One proton and two neutrons in the 0h11/2 shell with a Gaussian force: bounds on the lowest I = 9/2, T = 1/2 level

One proton and two neutrons occupy one j = 11/2 orbit, a finite basis of 24 states. In MeV,
H = −2 n₀ − 0.81 n₁ − 0.78 n₂ − 0.83 n₃ − 0.27 n₄ − 0.7 n₅ − 0.06 n₆ − 0.75 n₇ + 0.1 n₈ − 1.06 n₉ + 0.24 n₁₀ − 3.06 n₁₁,
where n_J counts the pairs of angular momentum J = 0, …, 11 (isospin 1 for even J, 0 for odd). The pair energies come, scaled and rounded, from an attraction ∝ exp(−r²/μ²) in even partial waves, and a repulsion half as strong in odd ones, with μ = 1 in units of the oscillator length. Bound E, the lowest of the three levels with total spin I = 9/2 and isospin T = 1/2.

Bounds are rounded outwards (lower ones down, upper ones up), and the certificate's collected terms down. Gaps and percentages come from the printed numbers.

⟨H⟩ depends only on the mean n_J ≥ 0, so minimizing it under any conditions that every state obeys bounds E from below. There are 3·2/2 = 3 pairs, so E ≥ 3·(−3.06) = −9.18. Written as a sum over pairs, T² fixes Y = n₀ + n₂ + n₄ + n₆ + n₈ + n₁₀ at T(T + 1)/2 + 3·3·1/8 = 3/2. Likewise I² fixes X = 2 n₁ + 6 n₂ + 12 n₃ + 20 n₄ + 30 n₅ + 42 n₆ + 56 n₇ + 72 n₈ + 90 n₉ + 110 n₁₀ + 132 n₁₁ at I(I + 1) + 3·1·j(j + 1) = 99/4 + 429/4 = 132. These sum rules give −6.45, at n₀ = 3/2, n₁ = 33/65 and n₁₁ ≈ 0.992.

The square of the rank-k multipole operator (k = 2, …, 11) can't be negative. Recoupled into pairs, it is G_k = 3 + 2 Σ R_k(J) n_J ≥ 0, with R_k(J) = −12(−1)^J{11/2 11/2 J; 11/2 11/2 k} (a 6j symbol). The isovector one (k ≥ 1) is G′_k = 9 + 2 (Σ_(J even) − 3 Σ_(J odd)) R_k(J) n_J ≥ 0. The SO(5) quasi-spin Casimir gives n₀ = [(3 − v)(27 − v)/4 + t(t + 1) − 3/4]/12 at seniority v and reduced isospin t. State counting allows (v, t) = (3, 1/2), so n₀ = 0.

Of these 22 inequalities the minimum violates four. Each step imposes the violated one that raises the bound most. Bounds come from the unrounded minima.
1. Imposing n₀ ≤ 0 gives E ≥ −4.47, at n₁ = 15/26, n₂ = 3/2 and n₁₁ = 12/13. In its place, G₅ (which was −0.44) would give −6.42, G₇ (which was −0.21) would give −6.42 and G₃ (which was −0.13) would give −6.44.
Now all 22 hold. For a certificate, subtract the conditions with rounded multipliers, collect terms, and give all 3 pairs the lowest coefficient:
H ≥ H − 1.32 (−n₀) − 0.0992 (Y − 3/2) + 0.0173 (X − 132)
≥ −2.135 − 0.780 n₀ − 0.776 n₁ − 0.776 n₂ − 0.623 n₃ − 0.024 n₄ − 0.181 n₅ + 0.567 n₆ + 0.218 n₇ + 1.246 n₈ + 0.497 n₉ + 2.043 n₁₀ − 0.777 n₁₁
≥ −2.135 − 3·0.780 ≥ −4.48. The unrounded certificate, which isn't printed, proves the stronger −4.47.
Leaving out one group at a time, the linear program falls to −6.41 without seniority, and can spare the G′_k, the even-rank G_k or the odd-rank G_k.

Trial states in this sector bound E from above. One of greatest G₂, with n_J ≈ 0, 0.45, 0.33, 0.90, 0.15, 0.15, 0.01, 0.01, 0.003, 0.0001, 1.00, 0, gives E ≤ −1.27. The best I = 9/2, T = 1/2 vector in 41 determinants (20 ms), with n_J ≈ 0, 0.04, 0.63, 0.06, 0.54, 0.43, 0.27, 0.05, 0.002, 0.92, 0.06, 0, gives E ≤ −2.03. The best vector's excess of 2.45 MeV over −4.48 comes from the certificate's terms (multiplier times value in the unrounded state), led by 1.277·0.924 for n₉ (48%), 0.756·0.544 for n₄ (17%), 1.347·0.269 for n₆ (15%), 0.599·0.427 for n₅ (10%) and 2.823·0.0563 for n₁₀ (6%).

For O of the form a†a†a† (T1) or a†a†a (T2), the three-body terms of O†O + OO† ≥ 0 cancel, which leaves 61 matrix conditions on the n_J, of size ≤ 12. Step 1 satisfies them all, so they gain nothing.
conditions | E ≥ | gap | time
sum rules | −6.45 | 134% | <1 ms
linear program | −4.47 | 74% | 2 ms
+ T1 | −4.47 | 74% | 30 ms
+ T2 | −4.47 | 74% | 80 ms
Gaps to the upper bound are shares of the 3.3 MeV spread of the pair energies. So −4.47 ≤ E ≤ −2.03 MeV, with the lower bound from the unrounded certificate.

Adding ⟨H⟩ ≤ −2.03 and extremizing each n_J encloses its mean in the true lowest state.
J | linear program | + T1, T2
0 | 0.00 to 0.00 | 0.00 to 0.00
1 | 0.00 to 1.25 | 0.00 to 1.23
2 | 0.00 to 1.50 | 0.00 to 1.50
3 | 0.00 to 1.32 | 0.00 to 1.32
4 | 0.00 to 1.50 | 0.00 to 1.50
5 | 0.00 to 1.33 | 0.00 to 1.33
6 | 0.00 to 1.50 | 0.00 to 1.50
7 | 0.00 to 1.47 | 0.00 to 1.47
8 | 0.00 to 1.21 | 0.00 to 1.18
9 | 0.00 to 1.37 | 0.00 to 1.31
10 | 0.00 to 0.85 | 0.00 to 0.84
11 | 0.00 to 0.93 | 0.00 to 0.93